An electron and a repulsive charge in a hard sphere with a rhombic field and a transverse electric field

In atomic units and without spin, H = ½p² + 1/r + 0.2(x² − y²) + 0.1x in the continuum ball r < 3, with ψ = 0 at its wall. Enclose E, the lowest level with odd parity in y and odd parity in z. Levels are counted within that sector.

Bounds are rounded outwards (lower ones and floors down, upper ones up). Gaps come from the printed numbers.

Split off U = 0.2(x² − y²) + 0.1x, which is at least −1.8 − 0.3 = −2.1 in the ball. The rest separates, and local energies bound its first levels:
level | orbital (m) | at least | with U = −2.1
1 | 3d (1) | 2.382 | 0.282
2 | 4f (2) | 3.214 | 1.114
3 | 5g (1) | 4.197 | 2.097
4 | 5g (3) | 4.197 | 2.097
5 | 4d (1) | 5.267 | 3.167
6 | 6h (2) | 5.324 | 3.224
7 | 6h (4) | 5.324 | 3.224
8 | 7i (1) | 6.588 | 4.488

Try f = r²(3 − r)Y(2, 1), where Y(ℓ, m) are normalized spherical harmonics with Condon–Shortley signs, taken real and going as sin mφ.
  (x² − y²)Y(2, 1) = r²[−(2/7)Y(2, 1) + (√42/21)Y(4, 3) + (√6/21)Y(4, 1)], and ⟨r²⟩ = 252/55.
  xY(2, 1) = r[−(√7/7)Y(3, 2)], and ⟨r⟩ = 21/10.
With ⟨½p²⟩ = 2 and ⟨1/r⟩ = 1/2, E ≤ 2 + 0.5 − 72/275 ≤ 2.239, and the variance is 1.472. Temple's bound E ≥ ⟨H⟩ − variance/(ρ − ⟨H⟩) needs a floor ρ under level 2 but above ⟨H⟩, and 1.114 is too low.

To raise it, replace U by sU − 2.1(1 − s), so that every level rises with s. A floor ρ for one level then stays valid at larger s. There, each negative root of (H − ρ)v = μ(H − ρ)²v in a basis gives a floor ρ + 1/μ for one of the levels below (Lehmann). With 308 polynomials, and each s chosen beforehand from their Ritz values:
s | floor used | new floors, from level 1 | seconds, given the matrices
0.5 | 4.488 for level 8 | 1.202, 2.151, 2.962, 3.191, 4.120, 4.176, 4.355 | 0.03
0.55 | 4.355 for level 7 | 1.293, 2.253, 3.047, 3.299, 4.215, 4.271 | 0.03
0.95 | 4.215 for level 5 | 2.007, 3.061, 3.730, 4.155 | 0.03
1 | 4.155 for level 4 | 2.096, 3.161, 3.815 | 0.03
With ρ = 3.161 as the floor for level 2, the single function f gives E ≥ 2.2382 − 1.472/0.9228 ≥ 0.6. Two orthogonal functions, each normalized, do better:
function | row of H | row of H² | coefficient
r²(3 − r)Y(2, 1) | 2.2382, 0.5084 | 6.4811, 8.5433 | 5
r²(3 − r)(r − 21/10)Y(2, 1) | 0.5084, 5.7335 | 8.5433, 52.2147 | −1
That mixture has ⟨H⟩ ≈ 56.6045/26 ≈ 2.1771, ⟨H²⟩ ≈ 128.8092/26 ≈ 4.9542 and variance 0.214, so 1.95 ≤ E ≤ 2.18.

Lehmann's lower bound is Temple's for the best mixture. Here it and Ritz's upper bound use polynomials in r, x, y and z that vanish at the wall, and Δ ≈ 1.07 is the distance to level 2.
degree | functions | Lehmann from 3.161 | Ritz | gap/Δ | seconds, given the matrices
3 | 1 | 0.6 | 2.3 | 1.6 | 0.003
4 | 3 | 1.95 | 2.17 | 0.21 | 0.003
5 | 7 | 2.059 | 2.107 | 0.045 | 0.003
6 | 13 | 2.0913 | 2.0971 | 0.0054 | 0.003
7 | 22 | 2.0940 | 2.0963 | 0.0021 | 0.003
9 | 50 | 2.096006 | 2.096040 | 3.2e-5 | 0.004
11 | 95 | 2.09603780 | 2.09603799 | 1.8e-7 | 0.008
The first floor, 1.114, is below E itself.

The best function has ⟨x² − y²⟩ ≈ −1.65 (f has −1.31) and ⟨x⟩ ≈ −0.0862 (f has 0), and its largest weights are 0.9722 on Y(2, 1), 0.0184 on Y(4, 3), 0.0052 on Y(4, 1), 0.0039 on Y(3, 2) and 1.3e-4 on Y(6, 5) (uncertified).

Scaling the applied fields:
factor | steps in s | level 2's floor before | after | lower | upper
0.1 | 1 | 3.004 | 3.214 | 2.35895 | 2.35896
0.3 | 1 | 2.584 | 3.209 | 2.30784 | 2.30785
0.7 | 3 | 1.744 | 3.188 | 2.19302 | 2.19303
1 | 4 | 1.114 | 3.161 | 2.09603 | 2.09604
1.3 | 5 | 0.484 | 3.123 | 1.98973 | 1.98974